Weighted clusters for the transverse-field Ising ferromagnet on a 1/6-depleted honeycomb lattice, J = (−1, −1, −1, −1), h = 2

Spins 1/2 with Pauli matrices X, Y, Z sit on an infinite honeycomb lattice with 1/6 of its sites removed. Its 2D cell has ten sites (A1 to A4, B1, B2, C1 to C4), and A3(1,0) is A3 shifted by (1,0) cells. Each cell's twelve bonds form four symmetry classes:
class 1, J₁ = −1: A1–B1, A2–B1, A3–B2, A4–B2 (making three-site paths)
class 2, J₂ = −1: C1–C2, C3–C4 (making dimers)
class 3, J₃ = −1: A1–A3(1,0), A2–A4(1,1) (making dimers)
class 4, J₄ = −1: A1–C1, A2–C3, A3–C2, A4–C4(0,−1) (making dimers)
H = Σ J ZᵢZⱼ − h Σ Xᵢ counts each bond once, with h = 2. Bound the ground-state energy per site, e.

Bounds are rounded outwards (lower ones down, upper ones up). Gaps and percentages come from the printed numbers.

Let z₁, z₂, z₃, z₄ be the means of ⟨ZZ⟩ over each class and x(A), x(B), x(C) those of ⟨X⟩ over each letter's sites. Then e = −0.4 z₁ − 0.2 z₂ − 0.2 z₃ − 0.4 z₄ − 0.8 x(A) − 0.4 x(B) − 0.8 x(C). A site's X term anticommutes with its half of its bonds, of norm 1.5 at an A site, 1 at a B site and 1 at a C site. Their squares add, so e ≥ −(2/5)√(2² + 1.5²) − (1/5)√(2² + 1²) − (2/5)√(2² + 1²) ≥ −2.3417.

Any state bounds e from above. These repeat a unit along the given cell vectors, perhaps with commuting or disjoint gates on top, so that interval arithmetic can evaluate them on the infinite lattice.
optimized unit | repeated by | e ≤
ten unentangled spins | (1,0) (0,1) | −2.0423
ten spins with 12 commuting gates exp(−iθSᶻSᶻ), one a bond, in local axes | (1,0) (0,1) | −2.1391
one 16-site and one 4-site cluster | (1,1) (1,−1) | −2.1211
one 11-site and one 9-site cluster joined by three 4-site and one 2-site gate | (1,0) (0,2) | −2.1515

For Anderson's cluster bound, spread one cell's total couplings, −4 for z₁, −2 for z₂, −2 for z₃, −4 for z₄, −8 for x(A), −4 for x(B) and −8 for x(C), over the matching terms in a cluster, to make an operator W. Averaged over its symmetry copies, ⟨W⟩ = 10e in the ground state, so e ≥ λ/10 for its lowest eigenvalue λ. The weights can be tuned, and other terms added with weights that cancel over equivalent places, since neither changes that average. These are five of 35 clusters tried with tuned weights, each the best trade-off of bound and simplicity in its size range, except II, picked as a weaker contrast:
I, C1 with its two neighbours and four further sites: C1, C2, A1, A3, B1, A3(1,0), A2
II, a class-2 bond with its two neighbours and four further sites: C1, C2, A1, A3, A1(−1,0), A3(1,0), B1, B2
III, B1 with its two neighbours and six further sites: B1, A1, A2, A3(1,0), A4(1,1), C1, C3, C2, C4
IV, B1 with its two neighbours and eight further sites: B1, A1, A2, A3(1,0), A4(1,1), C1, C3, C2(1,0), C4(1,0), C2, C4
V, B1 with its two neighbours and ten further sites: B1, A1, A2, A3(1,0), A4(1,1), C1, C3, C2(1,0), C4(1,0), C2, C4, B2(1,0), B2(1,1)

The table has certified lower bounds on e, with the number of free weights in brackets. The gap is from a row's best bound to the best trial state's energy, relative to that energy's magnitude, 2.1515.
cluster | sites | bonds by class | equal weights | tuned weights | added pair terms | added three-site terms | gap | seconds
I | 7 | 2+1+1+2 | −2.2143 | −2.1682 (6) | −2.1679 (13) | −2.1679 (29) | 0.76% | 0.2
II | 8 | 2+1+2+2 | −2.2203 | −2.1795 (1) | none free | none free | 1.3% | 0.1
III | 9 | 2+2+2+2 | −2.2249 | −2.1667 (2) | none free | none free | 0.71% | 0.2
IV | 11 | 2+2+2+4 | −2.1964 | −2.1649 (4) | −2.1631 (12) | not run | 0.54% | 1
V | 13 | 4+2+2+4 | −2.1904 | −2.1627 (6) | −2.1609 (25) | not run | 0.44% | 22
On V, tuned weights close 71% of the gap from −2.1904 and added pair terms 4.6%. The 7 sites of I beat the 8 of II by 0.0116.

Number the sites of I from 1 to 7. Each row's terms share its weight evenly.
for | terms | equal weight | mean in a ground state of that W | tuned weight
z₁ | 3–5 | −2 | 0.380 | −2.9
z₁ | 5–7 | −2 | 0.355 | −1.1
z₂ | 1–2 | −2 | 0.280 | −2
z₃ | 3–6 | −2 | 0.487 | −2
z₄ | 1–3 | −2 | 0.366 | −3.4
z₄ | 2–4 | −2 | 0.336 | −0.6
x(A) | 3 | −2 | 0.765 | −7.2
x(A) | 4 | −2 | 0.939 | 0
x(A) | 6 | −2 | 0.869 | −0.6
x(A) | 7 | −2 | 0.926 | −0.2
x(B) | 5 | −4 | 0.878 | −4
x(C) | 1 | −4 | 0.898 | −5.8
x(C) | 2 | −4 | 0.908 | −2.2
Equal weights let x(A) be 0.765 on site 3 but 0.939 on the equivalent site 4. Tuning gives these two terms the weights −7.2 and 0, and both means become 0.874 in a mixture of the tuned W's lowest states. With these rounded weights, interval Cholesky factorization proves W ≥ −21.6819, so e ≥ −2.1682.

The best lower bound is the table's entry for V with added pair terms, whose certificate isn't printed. So −2.1609 ≤ e ≤ −2.1515, which is 0.1092 to 0.1186 below the unentangled state's −2.0423. Quantum Monte Carlo on 960 sites at temperature 1/10 gives an uncertified −2.1553 ± 0.0004.
uncertified mean | optimum of cluster V | best trial state | difference × coefficient in e
z₁ | 0.2862 | 0.2597 | 0.0106
z₂ | 0.2911 | 0.2447 | 0.0093
z₃ | 0.3045 | 0.2574 | 0.0094
z₄ | 0.2973 | 0.2540 | 0.0173
x(A) | 0.8791 | 0.9039 | −0.0198
x(B) | 0.9195 | 0.9326 | −0.0052
x(C) | 0.9216 | 0.9369 | −0.0122
The last column adds up to 0.0094, which is cluster V's gap.

Retuning cluster IV, without added terms, at other values of h gives these bounds, beside some of its uncertified means:
h | e ≥ | x(A) | x(B) | x(C)
0.5 | −1.2546 | 0.17 | 0.25 | 0.25
1 | −1.4246 | 0.39 | 0.50 | 0.53
1.5 | −1.7396 | 0.73 | 0.79 | 0.82
2.5 | −2.6273 | 0.93 | 0.95 | 0.95
3 | −3.1041 | 0.95 | 0.97 | 0.97
4 | −4.0767 | 0.97 | 0.98 | 0.98
Used as a trial state at another h, the original ground state has energy e + (−0.4 x(A) − 0.2 x(B) − 0.4 x(C))(h − 2), which can't be below that row's bound. Since e ≤ −2.1515, h = 2.5 gives 0.4 x(A) + 0.2 x(B) + 0.4 x(C) ≤ (−2.6273 + 2.1515)/(−0.5) ≤ 0.952 and h = 1.5 gives 0.4 x(A) + 0.2 x(B) + 0.4 x(C) ≥ (−1.7396 + 2.1515)/0.5 ≥ 0.823.